TE gap above band 4 of a rectangular photonic crystal of round holes, with plane group pg

Light in the plane of an infinite crystal obeys −∇·(∇H/ε) = (2πν)² H, for the field perpendicular to the plane, where ν is 1 over the vacuum wavelength. The cell is spanned by perpendicular vectors of lengths 1 and 0.8. With centres in fractional coordinates, ε = 1 in discs of radius 0.19 centred at (0.2, 0.3) and (0.8, 0.8); ε = 1 in discs of radius 0.15 centred at (0.35, 3/4) and (0.65, 1/4); and ε = 12 elsewhere. Bound max ν₄(k) and min ν₅(k) over the Brillouin zone.

Bounds, including that on |k|, are rounded outwards (lower ones down, upper ones up). So are the percentages that bound gap/midgap, which come from the printed bounds on ν.

Wave vectors are listed in the reciprocal basis, so exp(2πi G·r) is periodic for integers G = (h, j), and |G|² = h² + 1.5625j². The discs fill f = 2×π×0.19²/0.8 ≈ 0.2835 and 2×π×0.15²/0.8 ≈ 0.1767 of the cell. So 1/ε has mean 0.5052 and Fourier coefficients (11/12) × Σ f F S, where F = 2J₁(x)/x at x = 2π|G| × radius, and S is the mean of exp(−2πi G·r) over the centres. These are the first few, with each entry calculated from unrounded values:

G | G² | x | F | S | coefficient
(1, 0) | 1 | 1.19, 0.94 | 0.832, 0.893 | 0.309, −0.588 | −0.0182
(0, 1) | 1.5625 | 1.49, 1.18 | 0.746, 0.836 | 0, 0 | 0
(1, 1) | 2.5625 | 1.91, 1.51 | 0.608, 0.741 | −0.905 + 0.294i, 0.809 | −0.0458 + 0.0464i
(2, 0) | 4 | 2.39, 1.88 | 0.438, 0.617 | −0.809, −0.309 | −0.1230
(2, 1) | 5.5625 | 2.82, 2.22 | 0.287, 0.497 | −0.559 + 0.182i, −0.951 | −0.1183 + 0.0136i
(0, 2) | 6.25 | 2.98, 2.36 | 0.231, 0.449 | −0.809 + 0.588i, −1 | −0.1214 + 0.0353i
(1, 2) | 7.25 | 3.21, 2.54 | 0.159, 0.384 | −0.25 + 0.182i, 0.588 | 0.0263 + 0.0075i

Write [g] for a function's matrix in the kept plane waves. Ritz's method, with [1/ε], gives upper bounds. By Cauchy–Schwarz, multiplication by a positive g is at least the operator that is [1/g]⁻¹ on those waves and 0 on the rest. Apply that to g = 1/ε − 1/c, with a constant c > 12. The omitted waves then decouple and see ε = c. So replacing [1/ε] by 1/c + [1/g]⁻¹ gives lower bounds, so long as each omitted wave has |k + G|² ≥ cν².

Symmetry and time reversal leave 1/4 of the zone, a quadrilateral with corners Γ = (0, 0), X = (1/2, 0), Y = (0, 1/2) and S = (1/2, 1/2). There |k| ≤ 0.8004, so c = (least omitted |G| − 0.8004)²/0.72², rounded down, serves up to ν = 0.72. The usual inverse rule, [ε]⁻¹, is the limit c → ∞, which has no such guarantee. Where a coarse search puts the edges:

waves | next G² | c | ν₄ at (3/8, 0) | ν₅ at Y | ν₅ by the inverse rule | time
21 | 9 | 9.33 | ≤ 0.798, no lower bound | ≤ 0.917, no lower bound | 0.594 | 4 ms
59 | 25 | 34 | [0.490, 0.660] | [0.593, 0.817] | 0.615 | 13 ms
199 | 80.5625 | 128 | [0.503, 0.573] | [0.616, 0.690] | 0.618 | 0.1 s
603 | 239.0625 | 414 | [0.505, 0.535] | [0.620, 0.660] | 0.621 | 1.7 s

With 603 waves, the symmetry points and corners have:

k | vacuum ν² | ν₄ | ν₅
Γ | 0, 1 (×2), 25/16 (×2) | [0.477, 0.509] | [0.652, 0.689]
X | 1/4 (×2), 29/16 (×4) | [0.502, 0.532] | [0.650, 0.687]
Y | 0.39 (×2), 1.39 (×4) | [0.436, 0.461] | [0.620, 0.660]
S | 0.64 (×4), 2.64 (×4) | [0.374, 0.401] | [0.679, 0.719]

The quadratic form is convex in k. So on a triangle, the top Ritz value in the centre's four lowest states is greatest at a corner, and bounds ν₄ from above. Five triangles give ν₄ ≤ 0.594:

corners | its ν there
Γ, Y, (1/4, 1/4) | 0.580, 0.537, 0.529
Γ, X, (1/4, 1/4) | 0.568, 0.594, 0.538
(1/4, 1/4), Y, S | 0.527, 0.526, 0.451
(1/4, 1/4), X, (1/2, 1/4) | 0.525, 0.576, 0.490
(1/4, 1/4), (1/2, 1/4), S | 0.530, 0.486, 0.429

For ν₅, take the lower-bound form, replace it by its tangent in k at the centre, and add a large penalty, of rank four, on its own four lowest states there. The least eigenvalue is then at most ν₅², and concave in k, so it's least at a corner. Five triangles give ν₅ ≥ 0.579:

corners | its ν there
Γ, (0, 1/4), (1/4, 1/4) | 0.629, 0.629, 0.606
Γ, X, (1/4, 1/4) | 0.625, 0.627, 0.623
(0, 1/4), Y, (1/4, 1/4) | 0.626, 0.597, 0.623
(1/4, 1/4), Y, S | 0.624, 0.579, 0.660
(1/4, 1/4), X, S | 0.621, 0.612, 0.657

Now bisect the worst cell repeatedly, each half keeping its parent's bound if that is better.

triangles | max ν₄ ≤ | min ν₅ ≥ | gap/midgap ≥ | time
2 + 2 | 0.660 | 0.567 | not proved | 2.5 s
5 + 5 | 0.594 | 0.579 | not proved | 8.1 s
20 + 20 | 0.541 | 0.618 | 13.2% | 33 s
80 + 20 | 0.535 | 0.618 | 14.3% | 52 s

So 0.535 < ν < 0.618 has no TE mode. Conversely ν₄ ≥ 0.505 at (3/8, 0) and ν₅ ≤ 0.660 at Y, which encloses both edges and limits the ratio to 26.7%. Before rounding, the cutoff's uncertainty in those two levels makes up nearly all of the enclosures' combined width. The Ritz states of ν₄ at X and ν₅ at Y hold 82% and 69% of their electric energy where ε = 12.

With 293 waves and other sizes:

radius | max ν₄ | min ν₅
0.16, 0.12 | [0.445, 0.468] | [0.509, 0.549]
0.18, 0.14 | [0.477, 0.514] | [0.576, 0.629]
0.2, 0.16 | [0.533, 0.614] | [0.663, 0.736]